# Second-order perturbation theory made rigorous with dressed annihilators: one S–H σ bond and two lone pairs of the molecule C₃H₈S (SMILES CCCS)

The molecule C₃H₈S (SMILES CCCS, with its heavy atoms numbered from the left). Bond lengths in Å: S–H12 1.33. We keep 6 electrons in 4 localized RHF/6-31G orbitals, and freeze the other 36. Filled in the mean field: 1 = σ(S–H12), 2 = sp(S), 3 = p(S). Empty: 4 = σ*(S–H12).

H = Σ h_pq E_pq + ½ Σ (pq|rs) (E_pq E_rs − δ_qr E_ps), where E_pq = a†_p↑ a_q↑ + a†_p↓ a_q↓. It is defined by these rounded integrals, in units of 10 millihartree, with h_pq = h_qp and (pq|rs) = (qp|rs) = (rs|pq). Any others are zero.
h11 = −278, h22 = −276, h33 = −242, h44 = −203, h12 = −23, h14 = −23, h24 = −9
(11|11) = 61, (11|22) = 37, (11|33) = 39, (11|44) = 54, (22|22) = 57, (22|33) = 45, (22|44) = 39, (33|33) = 47, (33|44) = 38, (44|44) = 53
(12|12) = 2, (13|13) = 3, (14|14) = 14, (23|23) = 8, (24|24) = 5, (34|34) = 2
(11|12) = 3, (11|14) = −5, (11|24) = 6, (22|14) = 9, (22|24) = −2, (33|12) = 2, (33|14) = 7, (33|24) = 1, (44|12) = 2, (44|14) = −6, (44|24) = 4
(12|14) = 2, (12|24) = 3, (13|23) = 2, (13|34) = 2, (14|24) = −2, (23|34) = 2

Proved bounds are rounded outwards, and the gaps between them come from the printed numbers. Means, estimates and other approximate numbers below are rounded one at a time, so a list of them can miss its exact total in the last digit, and one that shows as zero may just be small.

The aim is to bound the lowest energy E of 6 electrons from below. The plan, which follows Hastings, is to square operators that annihilate the ground state to first order in the repulsion. Write E12 for E_pq with p = 1 and q = 2, n1 = E11, T12 = E12 + E21, a1 = a_1↑ and |A|² = A†A.

## Normal order about the mean field

The mean-field determinant Φ = |2220⟩ has the energy −969, which is worked out below. Let i and j run over its filled orbitals and a and b over its empty ones, and count holes and excited electrons by x1 = 2 − n1, x2 = 2 − n2, x3 = 2 − n3 and x4 = n4. Then
H = −969 + F + V + V† + W,
where V = ½ Σ (ia|jb) E_ai E_bj excites two electrons:
V = 7 E41² − 2 E41E42 + 2.5 E42² + E43²
W is the rest of the repulsion, written with operators X_pq (p ≤ q) that give zero on Φ: the de-excitations E_ia, the T_ij and T_ab, and δn_p, which is n_p less its value in Φ. It is Σ (pq|rs) X_pq† X_rs, with a factor ½ on each term in which neither X is a de-excitation. That leaves a one-electron operator F. It is the Fock operator, measured from Φ,
70 x1 + 65 x2 + 38 x3 + 38 x4 − 18 T12 − T14 − T24
less the self-repulsion that W gives to a single hole or excited electron, which is ½ Σ_k (ik|kj) or ½ Σ_c (ac|cb), summed over the orbitals on its own side:
F = 37 x1 + 31.5 x2 + 9 x3 + 11.5 x4 − 15.5 T12 − T14 − T24

## A trial state

H is small enough to diagonalize numerically, so we use the ground state and its energy to choose a short trial state, allowing up to seven configurations and 26 determinants in all. For an upper bound, mix these configurations, where |↑↓22⟩ means a†_1↑ a†_2↓ a†_3↑ a†_3↓ a†_4↑ a†_4↓ acting on the vacuum, and so on:
φ1 = |2220⟩
φ2 = |0222⟩
φ3 = |↑↓22⟩ − |↓↑22⟩
φ4 = |2022⟩
φ5 = |2↑2↓⟩ − |2↓2↑⟩
The determinant |2220⟩ has the energy −2·278 − 2·276 − 2·242 + 61 + 57 + 47 + 4·37 + 4·39 + 4·45 − 2·2 − 2·3 − 2·8 = −969. By the Slater–Condon rules, the lower triangle of ⟨φi|H + 969|φj⟩ is
φ1: 0
φ2: 14, 142
φ3: 4, −30, 272
φ4: 5, 2, −24, 170
φ5: −2, −4, 38, 10, 148
Take ψ = 100 φ1 − 10 φ2 − 3 φ3 − 3 φ4 + 2 φ5. Then ⟨ψ|H + 969|ψ⟩ = −17958 and ⟨ψ|ψ⟩ = 10135, so E ≤ −969 − 17958/10135 ≤ −970.77.

For comparison, second-order perturbation theory lowers the energy by Σ (ia|jb)(2 (ia|jb) − (ib|ja))/(ε_a + ε_b − ε_i − ε_j). With the diagonal of the Fock matrix as ε, and one term for each set of orbitals, that is 196/216 + 8/211 + 25/206 + 4/152 ≈ 1.09. It is an estimate, and not a bound in either direction.

## Dropping the rest of the repulsion

W gives zero on Φ, so dropping it costs nothing at first order. But it has to be nonnegative, and the factor ½, or the rounding of the integrals, can spoil that. Here T12² has the coefficient 1, |E24|² has 5 and each of their cross terms 3, whose square is more than the product. Add a little of some |X|², and pay for that out of F, using |E_ia|² ≤ x_i + x_a, δn_p² ≤ 2 x_p, and T_pq² ≤ 2 x_p + 2 x_q for two filled or two empty orbitals. Where W has some to spare, it can give to F instead, because an integer q has q² ≥ ±q. We tune these amounts numerically for the best bound, together with the weights of the squares in the next section.

Since the δn add up to zero, δn4 can be eliminated, and an exact Cholesky factorization of the coefficients then shows that
W + 2.2 δn2² + 3.1 δn3² + 1.3 δn4² + 2.2 T12² + 0.2 T13² + 1.5|E14|² + 0.2|E24|² + 0.7|E34|² − 1.6 δn1² ≥ 0.
The terms after W are at most 4.7 x1 + 9 x2 + 7.3 x3 + 5 x4, which comes out of F.

## Dressing the annihilators

To first order the ground state is (1 − ½ Σ t_iajb E_ai E_bj) Φ, for some amplitudes t. To that order it is annihilated by a_a + θ_a and by a_i† + θ_i, where
θ_a = Σ t_iajb a_i E_bj (summed over i, j, b) and θ_i = −Σ t_iajb a_a† E_bj (summed over a, j, b).
Square each of these with a weight w_p, and add its partner w_p |θ_p†|², and the same for spin down. The squares contain w_p x_p, which comes out of F. Their cross terms add up to exactly V + V† if
t_iajb = (ia|jb)/(w_i + w_a + w_j + w_b).
What remains is the anticommutator w_p (θ†θ + θθ†), in which the partner has cancelled the terms with six fermion operators. To bound it, expand θ = Σ c_m m, where each m is a different product of three operators that create holes or excited electrons. Each m†m + mm† is at most 1. If m and m′ have no factor in common, m† anticommutes with m′. If they share one or two factors, their cross terms are at most ½ |c c′| or |c c′| times the number of holes and excited electrons in the spin orbitals that they don't share.

The constants add up to the second-order formula with w_a in place of ε_a and −w_i in place of ε_i, so the weights should be as large as F allows. Its coefficients of x, after paying for W, are (32.3, 22.5, 1.7, 6.5). There are as many holes as excited electrons, so a chemical potential can move any amount from one side to the other. Only the sums w_i + w_a matter, and the tightest limit is about w3 + w4 ≤ 8.2. It can be worth exceeding a limit, but then the leftover one-electron operator goes negative, and that is paid for below. To avoid that, some must also be kept back for the cross terms, and a term b T_pq between two filled or two empty orbitals needs the amounts kept back from them to have a product of about b² or more. We alternate between tuning and adjusting what is kept back for the cross terms, and stop after three adjustments. Tuning the weights numerically, together with the changes to W, gives
w1 = 19, w2 = 7.3, w3 = 3.9, w4 = 3.9
The second-order formula then gives 196/45.8 + 8/34.1 + 25/22.4 + 4/15.6 ≈ 5.89.
With Σ for the sum over the two spins, and rounding up,
θ1 = −(14/45.8) a4†E41 + (2/34.1) a4†E42
19 Σ (θ1†θ1 + θ1θ1†) ≤ 3.69 + 0.35 x1 + 0.35 x2
θ2 = (2/34.1) a4†E41 − (5/22.4) a4†E42
7.3 Σ (θ2†θ2 + θ2θ2†) ≤ 0.78 + 0.1 x1 + 0.1 x2
θ3 = −(2/15.6) a4†E43
3.9 Σ (θ3†θ3 + θ3θ3†) ≤ 0.13
θ4 = (14/45.8) a1E41 − (2/34.1) a1E42 − (2/34.1) a2E41 + (5/22.4) a2E42 + (2/15.6) a3E43
3.9 Σ (θ4†θ4 + θ4θ4†) ≤ 1.3 + 0.71 x1 + 0.67 x2 + 0.33 x3

Subtracting all this leaves the one-electron operator
12.14 x1 + 14.08 x2 − 2.53 x3 + 2.6 x4 − 15.5 T12 − T14 − T24
It is zero in Φ. Filling the lowest eigenvectors of its matrix, with their eigenvalues bounded in exact arithmetic, shows that it is never below −0.15. Hence
E ≥ −969 − 3.69 − 0.78 − 0.13 − 1.3 − 0.15 = −975.05

The lower bound is at most 4.28 below the upper bound. Evaluating each nonnegative part in ψ shows where that slack lies.

| part | slack |
| --- | --- |
| the squares of the dressed operators | 3.05 |
| their partners | 0.06 |
| the bounds on the anticommutators | 0.06 |
| the dropped W, and the bounds on the terms added to it | 0.88 |
| the leftover one-electron operator | 0.22 |
| rounding of the total and of the rows above | 0.01 |

We also tried keeping parts of |E14|² and |E24|² back from W and dressing them too, but tuning showed that little or nothing is worth keeping, so we stay with the simpler proof. For such a try we roughly estimate each de-excitation's gain, and take up to four, in the order of their orbitals, from those whose estimates are over 8% of the largest.

## Result

So −975.05 ≤ E ≤ −970.77 is proved for this Hamiltonian. The window is 4.28 wide (about 43 millihartree), against the 1.77 by which the upper bound lies below the mean-field determinant. Diagonalizing in floating point gives E ≈ −970.80, which isn't part of the proof.

# The same method for 4 electrons in 4 orbitals of phenylacetylene

Phenylacetylene (C₈H₆, SMILES C#Cc1ccccc1, with its heavy atoms numbered from the left). Bond lengths in Å: C4–C5 1.38; C5–C6, C6–C7 1.39; C5–H11 1.08. We keep 4 electrons in 4 localized RHF/6-31G orbitals, and freeze the other 50. Filled in the mean field: 1 = σ(C5–H11), 2 = π(C4–C5–C6). Empty: 3 = π*(C5–C6–C7), 4 = σ*(C5–H11).

H = Σ h_pq E_pq + ½ Σ (pq|rs) (E_pq E_rs − δ_qr E_ps), where E_pq = a†_p↑ a_q↑ + a†_p↓ a_q↓. It is defined by these rounded integrals, in units of 10 millihartree, with h_pq = h_qp and (pq|rs) = (qp|rs) = (rs|pq). Any others are zero.
h11 = −209, h22 = −150, h33 = −93, h44 = −119, h14 = −14, h23 = −18
(11|11) = 69, (11|22) = 37, (11|33) = 30, (11|44) = 65, (22|22) = 39, (22|33) = 34, (22|44) = 37, (33|33) = 43, (33|44) = 30, (44|44) = 66
(12|12) = 2, (13|13) = 1, (14|14) = 16, (23|23) = 7, (24|24) = 1, (34|34) = 1
(11|14) = 1, (11|23) = 8, (22|14) = 7, (22|23) = 4, (33|14) = 6, (33|23) = −4, (44|14) = −1, (44|23) = 8
(12|13) = 1, (12|24) = 1, (12|34) = 1, (13|24) = 1, (13|34) = 1, (14|23) = 3, (24|34) = 1

The aim is to bound the lowest energy E of 4 electrons from below.

## Normal order about the mean field

The mean-field determinant Φ = |2200⟩ has the energy −466, which is worked out below. Let i and j run over its filled orbitals and a and b over its empty ones, and count holes and excited electrons by x1 = 2 − n1, x2 = 2 − n2, x3 = n3 and x4 = n4. Then
H = −466 + F + V + V† + W,
where V = ½ Σ (ia|jb) E_ai E_bj excites two electrons:
V = 0.5 E31² + E31E42 + 8 E41² + 3 E41E32 + 3.5 E32² + 0.5 E42²
W is the rest of the repulsion, written with operators X_pq (p ≤ q) that give zero on Φ: the de-excitations E_ia, the T_ij and T_ab, and δn_p, which is n_p less its value in Φ. That leaves a one-electron operator F. It is the Fock operator, measured from Φ,
68 x1 + 39 x2 + 27 x3 + 68 x4 + T23
less the self-repulsion that W gives to a single hole or excited electron, which is ½ Σ_k (ik|kj) or ½ Σ_c (ac|cb), summed over the orbitals on its own side:
F = 32.5 x1 + 18.5 x2 + 5 x3 + 34.5 x4 + T23

## A trial state

H is small enough to diagonalize numerically, so we use the ground state and its energy to choose a short trial state, allowing up to seven configurations and 26 determinants in all. For an upper bound, mix these configurations, where |2↑↓0⟩ means a†_1↑ a†_1↓ a†_2↑ a†_3↓ acting on the vacuum, and so on:
φ1 = |2200⟩
φ2 = |0202⟩
φ3 = |2020⟩
φ4 = |↑↑↓↓⟩ − 2|↑↓↑↓⟩ + |↑↓↓↑⟩ + |↓↑↑↓⟩ − 2|↓↑↓↑⟩ + |↓↓↑↑⟩
φ5 = |2↑↓0⟩ − |2↓↑0⟩
The determinant |2200⟩ has the energy −2·209 − 2·150 + 69 + 39 + 4·37 − 2·2 = −466. By the Slater–Condon rules, the lower triangle of ⟨φi|H + 466|φj⟩ is
φ1: 0
φ2: 16, 179
φ3: 7, 0, 92
φ4: 18, 12, 12, 1668
φ5: 2, 0, −14, −6, 92
Take ψ = 100 φ1 − 9 φ2 − 8 φ3 − φ4 − 3 φ5. Then ⟨ψ|H + 466|ψ⟩ = −22217 and ⟨ψ|ψ⟩ = 10175, so E ≤ −466 − 22217/10175 ≤ −468.18.

For comparison, second-order perturbation theory lowers the energy by Σ (ia|jb)(2 (ia|jb) − (ib|ja))/(ε_a + ε_b − ε_i − ε_j). With the diagonal of the Fock matrix as ε, and one term for each set of orbitals, that is 1/190 + 28/202 + 256/272 + 49/132 + 1/214 ≈ 1.46.

## Dropping the rest of the repulsion

W gives zero on Φ, so dropping it costs nothing at first order. But it has to be nonnegative, and the factor ½, or the rounding of the integrals, can spoil that. Here |E13|² has the coefficient 1, T34² has 0.5 and each of their cross terms 1, whose square is more than the product. Add a little of some |X|², and pay for that out of F, using |E_ia|² ≤ x_i + x_a, δn_p² ≤ 2 x_p, and T_pq² ≤ 2 x_p + 2 x_q for two filled or two empty orbitals. Where W has some to spare, it can give to F instead, because an integer q has q² ≥ ±q.

Since the δn add up to zero, δn4 can be eliminated, and an exact Cholesky factorization of the coefficients then shows that
W + 0.7 δn3² + 1.4 δn4² + 0.8|E13|² + 3.1|E23|² + 0.8|E24|² + 0.5 T34² − 3.5 δn1² − 0.2 δn2² ≥ 0.
The terms after W are at most −2.7 x1 + 3.7 x2 + 6.3 x3 + 4.6 x4, which comes out of F.

## Dressing the annihilators

The constants add up to the second-order formula with w_a in place of ε_a and −w_i in place of ε_i, so the weights should be as large as F allows. Its coefficients of x, after paying for W, are (35.2, 14.8, −1.3, 29.9). Only the sums w_i + w_a matter, and the tightest limit is about w2 + w3 ≤ 13.5. It can be worth exceeding a limit, but then the leftover one-electron operator goes negative, and that is paid for below. Tuning the weights numerically, together with the changes to W, gives
w1 = 27, w2 = 4.9, w3 = 4.9, w4 = 35
The second-order formula then gives 1/63.8 + 28/71.8 + 256/124 + 49/19.6 + 1/79.8 ≈ 4.98.
With Σ for the sum over the two spins, and rounding up,
θ1 = −(1/63.8) a3†E31 − (1/71.8) a3†E42 − (16/124) a4†E41 − (3/71.8) a4†E32
27 Σ (θ1†θ1 + θ1θ1†) ≤ 1.06 + 0.17 x1 + 0.21 x2 + 0.27 x3 + 0.25 x4
θ2 = −(3/71.8) a3†E41 − (7/19.6) a3†E32 − (1/71.8) a4†E31 − (1/79.8) a4†E42
4.9 Σ (θ2†θ2 + θ2θ2†) ≤ 1.28 + 0.09 x1 + 0.08 x2 + 0.11 x3 + 0.11 x4
θ3 = (1/63.8) a1E31 + (1/71.8) a1E42 + (3/71.8) a2E41 + (7/19.6) a2E32
4.9 Σ (θ3†θ3 + θ3θ3†) ≤ 1.28 + 0.12 x1 + 0.11 x2 + 0.08 x3 + 0.09 x4
θ4 = (16/124) a1E41 + (3/71.8) a1E32 + (1/71.8) a2E31 + (1/79.8) a2E42
35 Σ (θ4†θ4 + θ4θ4†) ≤ 1.37 + 0.3 x1 + 0.33 x2 + 0.27 x3 + 0.21 x4

Subtracting all this leaves the one-electron operator
7.52 x1 + 9.17 x2 − 6.93 x3 − 5.76 x4 + T23
It is zero in Φ. Filling the lowest eigenvectors of its matrix, with their eigenvalues bounded in exact arithmetic, shows that it is never below −0.77. Hence
E ≥ −466 − 1.06 − 1.28 − 1.28 − 1.37 − 0.77 = −471.76

The lower bound is at most 3.58 below the upper bound.

| part | slack |
| --- | --- |
| the squares of the dressed operators | 1.87 |
| their partners | 0.04 |
| the bounds on the anticommutators | 0.06 |
| the dropped W, and the bounds on the terms added to it | 0.89 |
| the leftover one-electron operator | 0.73 |
| rounding of the total and of the rows above | −0.01 |

We also tried keeping parts of |E14|² and |E23|² back from W and dressing them too, but tuning showed that little or nothing is worth keeping, so we stay with the simpler proof.

## Result

So −471.76 ≤ E ≤ −468.18 is proved for this Hamiltonian. The window is 3.58 wide (about 36 millihartree), against the 2.18 by which the upper bound lies below the mean-field determinant. Diagonalizing in floating point gives E ≈ −468.21, which isn't part of the proof.

# The same method for one Si–Cl σ bond and one Si–H σ bond of chlorosilane with its Cl–Si bond stretched to 2.30 Å

Chlorosilane (ClH₃Si, SMILES Cl[SiH3]), with its Cl–Si bond stretched from 2.01 to 2.30 Å. Bond lengths in Å: Si–H5 1.46. We keep 4 electrons in 4 localized RHF/cc-pVDZ orbitals, and freeze the other 30. Filled in the mean field: 1 = σ(Cl–Si), 2 = σ(Si–H5). Empty: 3 = σ*(Cl–Si), 4 = σ*(Si–H5).

H = Σ h_pq E_pq + ½ Σ (pq|rs) (E_pq E_rs − δ_qr E_ps), where E_pq = a†_p↑ a_q↑ + a†_p↓ a_q↓. It is defined by these rounded integrals, in units of 10 millihartree, with h_pq = h_qp and (pq|rs) = (qp|rs) = (rs|pq). Any others are zero.
h11 = −170, h22 = −167, h33 = −110, h44 = −102, h12 = −5, h13 = 2, h14 = −4, h23 = 5, h24 = 1, h34 = 8
(11|11) = 56, (11|22) = 24, (11|33) = 38, (11|44) = 27, (22|22) = 60, (22|33) = 30, (22|44) = 49, (33|33) = 35, (33|44) = 31, (44|44) = 46
(13|13) = 7, (14|14) = 1, (23|23) = 2, (24|24) = 11, (34|34) = 2
(11|12) = 1, (11|13) = 6, (11|14) = −1, (11|23) = −3, (11|24) = 3, (11|34) = −4, (22|12) = −1, (22|13) = −5, (22|14) = 3, (22|24) = −8, (33|12) = 1, (33|13) = −1, (33|24) = 4, (33|34) = −1, (44|13) = −4, (44|14) = 2, (44|23) = −1, (44|24) = −6
(12|23) = −1, (12|24) = 1, (12|34) = −1, (13|14) = −2, (13|24) = −1, (13|34) = −1, (14|23) = −1, (14|34) = −1, (23|34) = 2, (24|34) = −1

The aim is to bound the lowest energy E of 4 electrons from below.

## Normal order about the mean field

The mean-field determinant Φ = |2200⟩ has the energy −462, which is worked out below. Let i and j run over its filled orbitals and a and b over its empty ones, and count holes and excited electrons by x1 = 2 − n1, x2 = 2 − n2, x3 = n3 and x4 = n4. Then
H = −462 + F + V + V† + W,
where V = ½ Σ (ia|jb) E_ai E_bj excites two electrons:
V = 3.5 E31² − 2 E31E41 − E31E42 + 0.5 E41² − E41E32 + E32² + 5.5 E42²
W is the rest of the repulsion, written with operators X_pq (p ≤ q) that give zero on Φ: the de-excitations E_ia, the T_ij and T_ab, and δn_p, which is n_p less its value in Φ. That leaves a one-electron operator F. It is the Fock operator, measured from Φ,
66 x1 + 59 x2 + 17 x3 + 38 x4 − 5 T12 − T13 − T23 − T24 + 2 T34
less the self-repulsion that W gives to a single hole or excited electron, which is ½ Σ_k (ik|kj) or ½ Σ_c (ac|cb), summed over the orbitals on its own side:
F = 38 x1 + 29 x2 − 1.5 x3 + 14 x4 − 5 T12 − T13 − T23 − T24 + 2.5 T34

## A trial state

H is small enough to diagonalize numerically, so we use the ground state and its energy to choose a short trial state, allowing up to seven configurations and 26 determinants in all. For an upper bound, mix these configurations, where |02↑↓⟩ means a†_2↑ a†_2↓ a†_3↑ a†_4↓ acting on the vacuum, and so on:
φ1 = |2200⟩
φ2 = |2002⟩
φ3 = |0220⟩
φ4 = |02↑↓⟩ − |02↓↑⟩
φ5 = |↑↓↑↓⟩ − |↑↓↓↑⟩ − |↓↑↑↓⟩ + |↓↑↓↑⟩
φ6 = |2↑↓0⟩ − |2↓↑0⟩
φ7 = |2↑0↓⟩ − |2↓0↑⟩
The determinant |2200⟩ has the energy −2·170 − 2·167 + 56 + 60 + 4·24 = −462. By the Slater–Condon rules, the lower triangle of ⟨φi|H + 462|φj⟩ is
φ1: 0
φ2: 11, 126
φ3: 7, 0, 119
φ4: −4, 0, 14, 308
φ5: 4, −2, −2, −20, 414
φ6: −2, −2, 0, 0, 10, 100
φ7: −2, 2, 0, 0, 0, 4, 140
Take ψ = 200 φ1 − 17 φ2 − 12 φ3 + 3 φ4 − 2 φ5 + 4 φ6 + 3 φ7. Then ⟨ψ|H + 462|ψ⟩ = −62158 and ⟨ψ|ψ⟩ = 40517, so E ≤ −462 − 62158/40517 ≤ −463.53.

For comparison, second-order perturbation theory lowers the energy by Σ (ia|jb)(2 (ia|jb) − (ib|ja))/(ε_a + ε_b − ε_i − ε_j). With the diagonal of the Fock matrix as ε, and one term for each set of orbitals, that is 49/166 + 8/187 + 4/180 + 1/208 + 4/152 + 121/194 ≈ 1.02.

## Dropping the rest of the repulsion

W gives zero on Φ, so dropping it costs nothing at first order. But it has to be nonnegative, and the factor ½, or the rounding of the integrals, can spoil that. Here |E23|² has the coefficient 2, T34² has 1 and each of their cross terms 2, whose square is more than the product. Add a little of some |X|², and pay for that out of F, using |E_ia|² ≤ x_i + x_a, δn_p² ≤ 2 x_p, and T_pq² ≤ 2 x_p + 2 x_q for two filled or two empty orbitals. Where W has some to spare, it can give to F instead, because an integer q has q² ≥ ±q.

Since the δn add up to zero, δn4 can be eliminated, and an exact Cholesky factorization of the coefficients then shows that
W + 1.3 δn3² + 0.5 T12² + 1.5|E13|² + 1.5|E14|² + 3.8|E23|² + 1.6|E24|² + 0.7 T34² − 2.1 δn2² ≥ 0.
The terms after W are at most 4 x1 + 4.3 x2 + 9.3 x3 + 4.5 x4, which comes out of F.

## Dressing the annihilators

The constants add up to the second-order formula with w_a in place of ε_a and −w_i in place of ε_i, so the weights should be as large as F allows. Its coefficients of x, after paying for W, are (34, 24.7, −10.8, 9.5). Only the sums w_i + w_a matter, and the tightest limit is about w2 + w3 ≤ 13.9. It can be worth exceeding a limit, but then the leftover one-electron operator goes negative, and that is paid for below. Tuning the weights numerically, together with the changes to W, gives
w1 = 9.3, w2 = 3.9, w3 = 3.9, w4 = 19
The second-order formula then gives 49/26.4 + 8/41.5 + 4/36.1 + 1/56.6 + 4/15.6 + 121/45.8 ≈ 5.08.
With Σ for the sum over the two spins, and rounding up,
θ1 = −(7/26.4) a3†E31 + (2/41.5) a3†E41 + (1/36.1) a3†E42 + (2/41.5) a4†E31 − (1/56.6) a4†E41 + (1/36.1) a4†E32
9.3 Σ (θ1†θ1 + θ1θ1†) ≤ 1.43 + 0.1 x1 + 0.1 x2 + 0.4 x3 + 0.4 x4
θ2 = (1/36.1) a3†E41 − (2/15.6) a3†E32 + (1/36.1) a4†E31 − (11/45.8) a4†E42
3.9 Σ (θ2†θ2 + θ2θ2†) ≤ 0.6 + 0.04 x1 + 0.04 x2 + 0.17 x3 + 0.17 x4
θ3 = (7/26.4) a1E31 − (2/41.5) a1E41 − (1/36.1) a1E42 − (1/36.1) a2E41 + (2/15.6) a2E32
3.9 Σ (θ3†θ3 + θ3θ3†) ≤ 0.71 + 0.19 x1 + 0.19 x2 + 0.1 x3 + 0.1 x4
θ4 = −(2/41.5) a1E31 + (1/56.6) a1E41 − (1/36.1) a1E32 − (1/36.1) a2E31 + (11/45.8) a2E42
19 Σ (θ4†θ4 + θ4θ4†) ≤ 2.36 + 0.29 x1 + 0.29 x2 + 0.16 x3 + 0.16 x4

Subtracting all this leaves the one-electron operator
24.08 x1 + 20.18 x2 − 15.53 x3 − 10.33 x4 − 5 T12 − T13 − T23 − T24 + 2.5 T34
It is zero in Φ. Filling the lowest eigenvectors of its matrix, with their eigenvalues bounded in exact arithmetic, shows that it is never below −0.56. Hence
E ≥ −462 − 1.43 − 0.6 − 0.71 − 2.36 − 0.56 = −467.66

The lower bound is at most 4.13 below the upper bound.

| part | slack |
| --- | --- |
| the squares of the dressed operators | 2.63 |
| their partners | 0.03 |
| the bounds on the anticommutators | 0.07 |
| the dropped W, and the bounds on the terms added to it | 0.74 |
| the leftover one-electron operator | 0.65 |
| rounding of the total and of the rows above | 0.01 |

We also tried keeping parts of |E13|² and |E24|² back from W and dressing them too, but tuning showed that little or nothing is worth keeping, so we stay with the simpler proof.

## Result

So −467.66 ≤ E ≤ −463.53 is proved for this Hamiltonian. The window is 4.13 wide (about 41 millihartree), against the 1.53 by which the upper bound lies below the mean-field determinant. Diagonalizing in floating point gives E ≈ −463.59, which isn't part of the proof.